Anisotropic chiral Rabi model with a Stark term and a Kerr term: third level of a sector

A doublet (σz = ±1, σ₊ = σ₋† = |↑⟩⟨↓|) couples to untruncated oscillators a and b. In units of a's quantum,
H = a†a + 2b†b + 0.1σz a†a + 0.05a†²a² + 0.2(aσ₊ + a†σ₋) + 0.6(b†σ₊ + bσ₋).
Enclose the third-lowest eigenvalue E among the states that H connects to |0,0,↓⟩ (no quanta in a, none in b).

Bounds are rounded outwards (lower ones down, upper ones up). Gaps and percentage errors come from the printed numbers.

aσ₊ annihilates |0,0,↓⟩, and b†σ₊ and a†σ₋ alternately generate |0,0,↓⟩, |0,1,↑⟩, |1,1,↓⟩, |1,2,↑⟩, |2,2,↓⟩, …. In this chain d(n) = ⟨n|H|n⟩ and β(n) = ⟨n−1|H|n⟩², counting sites from 0.
|j,j,↓⟩: d(2j) = j + 2j − 0.1j + 0.05j(j−1) = 0.05j² + 2.85j, β(2j) = 0.04j.
|j,j+1,↑⟩: d(2j+1) = j + 2(j+1) + 0.1j + 0.05j(j−1) = 0.05j² + 3.05j + 2, β(2j+1) = 0.36(j+1).
Thus d = 0, 2, 2.9, 5.1, 5.9, 8.3, 9, 11.6, … and β = 0, 0.36, 0.04, 0.72, 0.08, 1.08, 0.12, 1.44, ….

For any weight q > 0, a link can lower the energy by at most qψ(n)² + (β/q)ψ(n−1)², by a completed square. So H ≥ diag R, with R(n) = d(n) − q(n) − β(n+1)/q(n+1) and q(0) = 0. For the tail, q(2j) = j and q(2j+1) = j+1 give
R(2j) = 0.05j² + 2.85j − j − 0.36 = 0.05j² + 1.85j − 0.36,
R(2j+1) = 0.05j² + 3.05j + 2 − (j+1) − 0.04 = 0.05j² + 2.05j + 0.96.
Beyond site 5, R(n) ≥ R(6) = 5.64 ≥ x = 2.673, so there the pivots of H − x, eliminated inwards by p(n) = d(n) − x − β(n+1)/p(n+1), are at least q(n). From q(6) = 3, rounding down:
p(5): 5.627 − 0.12/3 → 5.587
p(4): 3.227 − 1.08/5.587 → 3.033
p(3): 2.427 − 0.08/3.033 → 2.4
p(2): 0.227 − 0.72/2.4 → −0.073
p(1): −0.673 + 0.04/0.073 → −0.126
p(0): −2.673 + 0.36/0.126 → 0.184
With two negative pivots, Sylvester's law of inertia allows at most two levels below x, so E ≥ 2.673.

Cutting the chain after site 5 can only raise each level (Ritz). At x = 2.675, rounding up:
p(5): 5.625 → 5.625
p(4): 3.225 − 1.08/5.625 → 3.033
p(3): 2.425 − 0.08/3.033 → 2.399
p(2): 0.225 − 0.72/2.399 → −0.075
p(1): −0.675 + 0.04/0.075 → −0.141
p(0): −2.675 + 0.36/0.141 → −0.121
Three are negative, so E < 2.675.

Likewise, with more digits and enough sites to converge, for levels 1 to 4:
level | uncoupled | lower | upper
1 | 0 | −0.1672 | −0.1671
2 | 2 | 2.0998 | 2.0999
3 | 2.9 | 2.6740 | 2.6741
4 | 5.1 | 5.1918 | 5.1919
Levels 2 and 3 stay at least 0.574 apart.

Levels 2 to 4 have the mean spacing D ≈ 1.55. Each row is a separate certificate, whose pivots keep more digits than the worked ones.
last site kept | lower (pivots) | upper (chain cut there) | gap/D | time
2 | 2.62 | 2.95 | 0.21 | 3 ms
3 | 2.6727 | 2.6767 | 0.0026 | 3 ms
4 | 2.67393 | 2.67425 | 2.1e-4 | 3 ms
5 | 2.6740890 | 2.6740903 | 8.4e-7 | 3 ms
6 | 2.674089618 | 2.674089652 | 2.2e-8 | 4 ms

The uncertified eigenvector's largest weights are 79% on |1,1,↓⟩, 11% on |0,1,↑⟩ and 10% on |1,2,↑⟩, with ⟨a†a⟩ ≈ 0.887, ⟨b†b⟩ ≈ 1.09 and ⟨σz⟩ ≈ −0.587. Second-order perturbation theory about site 2 gives 2.9 + 0.04/0.9 − 0.72/2.2 ≈ 2.617, which is too low by 3.7% of D.